Barta's rule for the spin-1/2 XXZ model on a bow tie

The bonds ⟨ij⟩ are 1–2, 1–3, 2–3, 3–4, 3–5, 4–5. H = Σ J [SᵢˣSⱼˣ + SᵢʸSⱼʸ + Δ SᵢᶻSⱼᶻ], in the sector whose total Sᶻ is N below its maximum. Does Barta's rule, that E₀ ≥ min Hψ/ψ for positive ψ, apply to the lowest level E₀ of the sector named? Enclose that level.
  (a) N = 2; J = 8 on 1–2, 4–5 and 4 elsewhere; Δ = 2; even under the site swap (1 2)(4 5) and even under the site swap (1 4)(2 5)
  (b) N = 2; J = 4; Δ = 0; even under the site swap (1 2)(4 5) and even under the site swap (1 4)(2 5)
  (c) N = 2; J = 4; Δ = 3; even under the site swap (1 2)(4 5) and even under the site swap (1 4)(2 5)
  (d) N = 2; J = 4; Δ = 1/2; even under the site swap (1 2)(4 5) and even under the site swap (1 4)(2 5)

Bounds are rounded outwards (lower ones down, upper ones up).

(a) The amplitudes (with their weights) are ψ₁ on ↓↓↑↑↑ (2), ψ₂ on ↓↑↓↑↑ (4), ψ₃ on ↓↑↑↓↑ (2), ψ₄ on ↓↑↑↑↓ (2). The weight w counts the configurations that share an amplitude, up to a sign. H is symmetric for the squared norm Σ wψ², and ⟨H⟩ = Σ wψ(Hψ)/Σ wψ². Now
  (Hψ)₁ = 8ψ₁ + 4ψ₂
  (Hψ)₂ = 2ψ₁ + 2ψ₃ + 2ψ₄
  (Hψ)₃ = 4ψ₂ − 8ψ₃ + 8ψ₄
  (Hψ)₄ = 4ψ₂ + 8ψ₃ − 8ψ₄
The rule needs every off-diagonal element of H to be negative or zero. Around ψ₃ → ψ₂ → ψ₄ → ψ₃ the elements are 4, 2, 8. An odd number are positive, and changing the signs of amplitudes keeps the elements' product. So they cannot all be made negative, and the rule does not apply.

For an upper bound, ψ = (0, 0, 1, −1) has Hψ = (0, 0, −16, 16) and ⟨H⟩ = (−32 − 32)/(2 + 2) = −16. Yet (3, 2, 1, 1) goes to (32, 10, 8, 8), from which the rule would give the false E₀ ≥ 5.

Making every off-diagonal element negative can only lower E₀, as replacing ψ by |ψ| shows, and then the rule holds. That matrix maps (1, 2, 8, 8) to (0, −34, −136, −136), so E₀ ≥ −17. Completing squares keeps the signs:
  ⟨ψ|H + 16|ψ⟩ = (4/3)(6ψ₁ + ψ₂)² + 4(ψ₂ + 2ψ₃ + 2ψ₄)² + (176/3)ψ₂² ≥ 0,
so E₀ ≥ −16. The bounds meet, so E₀ = −16.

(b) Now
  (Hψ)₁ = 4ψ₂
  (Hψ)₂ = 2ψ₁ + 2ψ₂ + 2ψ₃ + 2ψ₄
  (Hψ)₃ = 4ψ₂ + 4ψ₄
  (Hψ)₄ = 4ψ₂ + 4ψ₃
Around ψ₃ → ψ₂ → ψ₄ → ψ₃ the elements are 4, 2, 4, so again the rule does not apply.

For an upper bound, ψ = (0, 0, 1, −1) has Hψ = (0, 0, −4, 4) and ⟨H⟩ = (−8 − 8)/(2 + 2) = −4. Yet (1, 2, 2, 2) goes to (8, 14, 16, 16), from which the rule would give the false E₀ ≥ 7.

With its off-diagonal elements made negative, H maps (5, 7, 12, 12) to (−28, −44, −76, −76), so E₀ ≥ −19/3 ≥ −6.3334. Better,
  ⟨ψ|H + 4|ψ⟩ = 8(ψ₁ + ψ₂)² + 8(ψ₂ + ψ₃ + ψ₄)² + 8ψ₂² ≥ 0,
so E₀ ≥ −4. The bounds meet, so E₀ = −4.

(c) Now
  (Hψ)₁ = 6ψ₁ + 4ψ₂
  (Hψ)₂ = 2ψ₁ − 4ψ₂ + 2ψ₃ + 2ψ₄
  (Hψ)₃ = 4ψ₂ − 6ψ₃ + 4ψ₄
  (Hψ)₄ = 4ψ₂ + 4ψ₃ − 6ψ₄
Around ψ₃ → ψ₂ → ψ₄ → ψ₃ the elements are 4, 2, 4, so again the rule does not apply.

For an upper bound, ψ = (0, 0, 1, −1) has Hψ = (0, 0, −10, 10) and ⟨H⟩ = (−20 − 20)/(2 + 2) = −10. Yet (1, 1, 1, 1) goes to (10, 2, 2, 2), from which the rule would give the false E₀ ≥ 2.

With its off-diagonal elements made negative, H maps (2, 6, 11, 11) to (−12, −72, −134, −134), so E₀ ≥ −134/11 ≥ −12.1819. Better,
  ⟨ψ|H + 10|ψ⟩ = 2(4ψ₁ + ψ₂)² + 8(ψ₂ + ψ₃ + ψ₄)² + 14ψ₂² ≥ 0,
so E₀ ≥ −10. The bounds meet, so E₀ = −10.

(d) Now
  (Hψ)₁ = ψ₁ + 4ψ₂
  (Hψ)₂ = 2ψ₁ + ψ₂ + 2ψ₃ + 2ψ₄
  (Hψ)₃ = 4ψ₂ − ψ₃ + 4ψ₄
  (Hψ)₄ = 4ψ₂ + 4ψ₃ − ψ₄
Around ψ₃ → ψ₂ → ψ₄ → ψ₃ the elements are 4, 2, 4, so again the rule does not apply.

For an upper bound, ψ = (0, 0, 1, −1) has Hψ = (0, 0, −5, 5) and ⟨H⟩ = (−10 − 10)/(2 + 2) = −5. Yet (2, 3, 3, 3) goes to (14, 19, 21, 21), from which the rule would give the false E₀ ≥ 19/3.

With its off-diagonal elements made negative, H maps (2, 4, 7, 7) to (−14, −28, −51, −51), so E₀ ≥ −51/7 ≥ −7.2858. Better,
  ⟨ψ|H + 5|ψ⟩ = (4/3)(3ψ₁ + 2ψ₂)² + 8(ψ₂ + ψ₃ + ψ₄)² + (32/3)ψ₂² ≥ 0,
so E₀ ≥ −5. The bounds meet, so E₀ = −5.